How strongly is ⁸⁸Sr²⁺–²⁰Ne bound?

Let ρ = r/(2.6 Å) > 0 be the scaled separation in ⁸⁸Sr²⁺–²⁰Ne, and u = 1/ρ. At rotational quantum number J, in cm⁻¹,

H = −B d²/dρ² + BJ(J + 1)u² + V, B = 0.1531, V = −2520u⁴ + 4940u⁶ − 18940u⁸ + 24890u¹⁰ − 11980u¹² + 2040u¹⁴.

B belongs to the reduced mass 16.29 daltons. V was fitted to counterpoise-corrected CCSD(T) energies in a diffuse triple-zeta basis from 2.3 to 6.4 Å (rms error 0.5% of the depth), so its coefficients are not the true long-range constants. The rounded numbers define H, whose continuum starts at 0.

Bound the lowest energy E at J = 0, and find the highest J at which H has a negative eigenvalue. All claims are about this model, not about experiment.

Bounds, including the tabulated min U and any figure marked "at least" or "at most", are rounded outwards (lower ones down, upper ones up). The percentages below come from the printed numbers.

V is lowest at u = 0.9781 (r = 2.658 Å), so E ≥ −1588.43. The harmonic quantum there is 141.9. For any W(u), H = B(−d/dρ + W)(d/dρ + W) + U at J = 0, with U = V − 0.1531(W² + u² dW/du), so E ≥ min U. The wall 2040u¹⁴ keeps U bounded below only if W has degree at most 7, with a top coefficient of at most 116 in size. With a constant and one power, the bounds and their slack (the distance to the best upper bound below, −1518.4303) are:

W | min U | slack/zero-point energy (70.0)
100 − 100u | −1575 | 81%
100 − 106u² | −1559 | 58%
100 − 110u³ | −1544 | 37%
99.9 − 112u⁴ | −1528.1 | 14%
64 − 72.7u⁵ | −1541 | 32%
40 − 46u⁶ | −1553 | 49%
25 − 29u⁷ | −1563 | 64%

The best of these has U ≈ −1527.940 + 906.011u⁴ + 68.589u⁵ + 4940.000u⁶ − 20860.486u⁸ + 24890.000u¹⁰ − 11980.000u¹² + 2040.000u¹⁴, with minima −1527.94 at u = 0, −1528.07 at u = 0.98 and −894.42 at u = 1.4. Each row below adds the power for which the search found the highest bound (the time is for its last solution alone):

added | W | min U | slack | time
u | 98.862 + 4.5u − 114.8u⁴ | −1527.0 | 12% | 200 ms
u⁷ | 8.49285 + 168.6006u − 215.8379u⁴ + 25.2924u⁷ | −1518.445 | 0.021% | 300 ms
u⁵ | 68.28175 + 52.32661u + 15.6081u⁴ − 207.55404u⁵ + 57.88412u⁷ | −1518.4322 | 0.0027% | 200 ms

From above, ρ^480 exp(−466.3ρ) has ⟨uⁿ⟩ = 932.6ⁿ(960 − n)!/960!. Its kinetic energy is 34.713 and ⟨V⟩ = −2258.473 + 4217.653 − 15469.399 + 19529.527 − 9068.274 + 1495.996, so E ≤ −1518.25. With the same exponential, Ritz's method gives −1518.4293 with ρ^479 to ρ^482 and −1518.4303 with ρ^477 to ρ^486. The dissociation energy of ⁸⁸Sr²⁺–²⁰Ne thus lies in [1518.4303, 1518.4322] cm⁻¹, at least 95.5% of the well's depth. The harmonic level, min V plus half the quantum or −1517.48, is too high by at least 0.95.

Rotation unbinds the pair once 0.1531J(J + 1) + U/u² ≥ 0 everywhere. With W = 0, V/u² ≥ −1758.47, which rules out J ≥ 107. With W = 96.2u − 126.5u⁴,

U/u² ≈ −1431.583 − 2520.000u² + 3803.708u³ + 4940.000u⁴ − 21389.944u⁶ + 24890.000u⁸ − 11980.000u¹⁰ + 2040.000u¹² ≥ −1713.917,

and 0.1531·106·107 = 1736.4602 rules out J ≥ 106. At J = 105, 60 powers of ρ give an energy of at most −0.526. So the last bound rotational level of ⁸⁸Sr²⁺–²⁰Ne has J = 105.

Gaps and ratios use the printed bounds unless stated. Intermediate decimals and uncertified values are each rounded from full precision, but the harmonic level uses the printed min V and quantum. The final lower bound is that of the W with 5 adjustable terms.